The order of the levels of a one-electron model of Pm¹⁴⁺

In the continuum in three dimensions, H = −½∇² + V(r) in atomic units, with V(r) = −(15 + 46/(1 + 4.5(e^(1.4r) − 1)))/r. The parameters are round model values. A level's label starts with its number of radial nodes plus ℓ + 1. In what order do the bound levels come, as 47 spin-½ particles fill them, and how short a proof does each step have?

Bounds are rounded outwards (lower ones down, upper ones up), and each staircase's heights away from the curve that it bounds, sometimes with an extra margin. Gaps between levels come from the printed numbers.

At a fixed energy ε, w = √r times the radial function obeys w″ = Qw in the variable ln r, with Q = (ℓ + ½)² + 2r²(V − ε). By Sturm's theorem its zeros count the sector's levels below ε, and raising Q can only remove zeros. So a staircase above Q can prove that one level is below ε, and a staircase below Q that the next is above. The table lists consecutive levels from a validated integration, leaving out the deepest, with the running number of states. It then gives the gap to the next level, between the middles of their intervals and relative to the lower one's binding energy, a separating ε, and the fewest steps found for the two staircases, with at most 60 each and round radii.

level | E between | states | gap | ε | steps
3s | −77.09 and −77.08 | 12 | 6.6% | – | none found
3p | −72.01 and −72.00 | 18 | 13% | −67 | 47 + 18
3d | −62.43 and −62.42 | 28 | 56% | −45 | 7 + 11
4s | −27.74 and −27.73 | 30 | 7.8% | – | none found
4p | −25.59 and −25.58 | 36 | 15% | −22.8 | 37 + 46
4d | −21.68 and −21.67 | 46 | 22% | −19 | 20 + 7
4f | −16.88 and −16.87 | 60 | 26% | −15 | 12 + 30
5s | −12.474 and −12.473 | 62 | 7.5% | – | none found
5p | −11.542 and −11.541 | 68 | 14% | −10.7 | 58 + 35
5d | −9.898 and −9.897 | 78 | – | – | –
In this model the 47 particles leave 13 places free in 4f.

Two of these pairs of staircases are written out below. On a step of height ±k², let a be k times its length in ln r. Then y = w′/w becomes k(y + k tanh a)/(k + y tanh a) for +k², and k(y − k tan a)/(k + y tan a) for −k². A finite first step starts w at y = k, and the last step adds a zero if it's entered with y < −k. A wall is an infinitely high step, which starts w at zero or ends the count. Each row gives the radius where a step ends, its height (proved in interval arithmetic), a, the new y and the zeros so far. The proof itself uses unrounded a and y.

For 3d < −45, Q = 6.25 − 30r + 90r² − 184r/(9e^(1.4r) − 7), and a staircase above Q must give at least one zero:
r | height | a | y | zeros
0.064 | 6.26 | – | 2.502 | 0
0.105 | 0.56 | 0.3705 | 1.266 | 0
0.15 | −1.54 | 0.4426 | 0.4571 | 0
0.295 | −2.95 | 1.162 | −2.171 | 0
0.4 | 0.25 | 0.1522 | −6.093 | 0
0.66 | 17.91 | 2.119 | 4.969 | 1
∞ | wall | – | – | 1

For 4s > −45, Q = 0.25 − 30r + 90r² − 184r/(9e^(1.4r) − 7), and a staircase below Q must give at most three zeros:
r | height | a | y | zeros
0.0014 | 0.08 | – | 0.2828 | 0
0.0034 | −0.16 | 0.3549 | 0.1066 | 0
0.006 | −0.46 | 0.3852 | −0.1583 | 0
0.01 | −0.91 | 0.4873 | −0.7278 | 0
0.0165 | −1.6 | 0.6334 | −2.869 | 0
0.047 | −4.28 | 2.166 | 0.06195 | 1
0.071 | −5.87 | 0.9995 | −3.565 | 1
0.39 | −9.72 | 5.311 | 0.3760 | 3
0.5 | −6.17 | 0.6172 | −1.252 | 3
0.62 | −0.53 | 0.1566 | −1.877 | 3
∞ | 8.34 | – | k ≈ 2.888 | 3

For 4d < −19, Q = 6.25 − 30r + 38r² − 184r/(9e^(1.4r) − 7), and a staircase above Q must give at least two zeros:
r | height | a | y | zeros
0.038 | 6.26 | – | 2.502 | 0
0.058 | 2.36 | 0.6496 | 1.751 | 0
0.075 | 0.78 | 0.2270 | 1.350 | 0
0.091 | −0.39 | 0.1208 | 1.010 | 0
0.105 | −1.36 | 0.1669 | 0.7097 | 0
0.12 | −2.12 | 0.1944 | 0.3859 | 0
0.135 | −2.85 | 0.1988 | 0.04375 | 0
0.15 | −3.52 | 0.1977 | −0.3305 | 0
0.17 | −4.12 | 0.2541 | −0.8954 | 0
0.195 | −4.83 | 0.3015 | −1.808 | 0
0.32 | −5.59 | 1.171 | 9.139 | 1
0.48 | −7.7 | 1.125 | 0.4219 | 1
0.55 | −6.89 | 0.3573 | −0.5265 | 1
0.62 | −5.64 | 0.2845 | −1.306 | 1
0.69 | −3.98 | 0.2134 | −2.025 | 1
0.78 | −1.27 | 0.1382 | −2.909 | 1
0.89 | 2.91 | 0.2251 | −4.066 | 1
1.05 | 10.64 | 0.5393 | −6.368 | 1
1.4 | 34.21 | 1.683 | 56.75 | 2
∞ | wall | – | – | 2

For 4f > −19, Q = 12.25 − 30r + 38r² − 184r/(9e^(1.4r) − 7), and a staircase below Q must give no zeros:
r | height | a | y | zeros
0.145 | 2.07 | – | 1.439 | 0
0.205 | 0.14 | 0.1296 | 0.9943 | 0
0.27 | −1.18 | 0.2992 | 0.5141 | 0
0.57 | −2.08 | 1.078 | −1.304 | 0
0.71 | −0.58 | 0.1673 | −2.016 | 0
0.92 | 2.56 | 0.4146 | −2.744 | 0
∞ | 10.2 | – | k ≈ 3.194 | 0